Smearing bounds for an electron gas

Point charges Z fill space on a rigid background of charge density −3/(4πr_s³), with Coulomb forces, in Hartree units. We bound the ground-state energy per particle, ε, at r_s = 0.6, 3, 40 and 150.

Species | Fixed share | Z | Principal masses | Statistics
A | 1 | 1 | 1, 1, 2 | Fermi, twelve flavours

Bounds are rounded outwards (lower ones down, upper ones up). Gaps come from the printed numbers.

Following Lieb and Narnhofer, smear each charge over a radius R, with a share Q(y) of it within yR. By Newton's theorem that lowers the repulsion, and with the self-energies Z²α/R added the electrostatic energy is positive. Here α = (1 + ∫₀¹Q²/y² dy)/2. The background costs ZβR²/(2r_s³) more, with β = ∫₀¹y² dQ. The best R = r_s∛(Zα/β) bounds the potential energy by −cZ^(5/3)/r_s, where c = (3/2)∛(α²β).

(a) The density ∝ y³(1 + 2y)(1 − y⁶) has Q = (182/235)y⁶ + (312/235)y⁷ − (91/235)y¹² − (168/235)y¹³, so Q²/y² = (33124/55225)y¹⁰ + (113568/55225)y¹¹ + (97344/55225)y¹² − (33124/55225)y¹⁶ − (117936/55225)y¹⁷ − (104832/55225)y¹⁸ + (8281/55225)y²² + (30576/55225)y²³ + (28224/55225)y²⁴. Then 2α = 1 + 33124/607475 + 9464/55225 + 7488/55225 − 33124/938825 − 6552/55225 − 104832/1049275 + 8281/1270175 + 1274/55225 + 28224/1380625 = 130614198806/112823294375, and β = 273/470 + 728/705 − 78/235 − 728/1175 = 4667/7050. So ∛(α/β) = 0.9562 and c ≤ 0.9080.

(b) The density ∝ y(1 + 5y³) has Q = (7/27)y⁴ + (20/27)y⁷, so Q²/y² = (49/729)y⁶ + (280/729)y⁹ + (400/729)y¹². Then 2α = 1 + 7/729 + 28/729 + 400/9477 = 1148/1053, and β = 14/81 + 140/243 = 182/243. So ∛(α/β) = 0.8995 and c ≤ 0.9091.

(c) The density ∝ (1 + 4y³)(1 − y⁴) has Q = (35/48)y³ + (35/24)y⁶ − (5/16)y⁷ − (7/8)y¹⁰, so Q²/y² = (1225/2304)y⁴ + (1225/576)y⁷ − (175/384)y⁸ + (1225/576)y¹⁰ − (35/16)y¹¹ + (25/256)y¹² − (245/96)y¹⁴ + (35/64)y¹⁵ + (49/64)y¹⁸. Then 2α = 1 + 245/2304 + 1225/4608 − 175/3456 + 1225/6336 − 35/192 + 25/3328 − 49/288 + 35/1024 + 49/1216 = 93481787/75119616, and β = 7/16 + 35/32 − 35/144 − 35/48 = 161/288. So ∛(α/β) = 1.036 and c ≤ 0.9006.

The uniform ball has α = β = 3/5 and c = 9/10, the best of these. Ideal Fermi seas, with the masses' geometric mean, bound the kinetic energy by 0.26560/r_s². From above, fermions take the best of a Fermi sea, a polarized one and a polarized determinant of Gaussians on a bcc lattice.

r_s | 0.6 | 3 | 40 | 150
ε ≥, (a) | −0.776 | −0.2732 | −0.02254 | −0.006042
ε ≥, (b) | −0.778 | −0.2736 | −0.02257 | −0.006049
ε ≥, (c) | −0.764 | −0.2707 | −0.02235 | −0.005993
ε ≥, uniform balls | −0.763 | −0.2705 | −0.02234 | −0.005989
ε ≤ | 0.322 (sea) | −0.0536 (sea) | −0.01697 (crystal) | −0.005227 (crystal)
best gap/(0.9/r_s) | 72% | 72% | 24% | 13%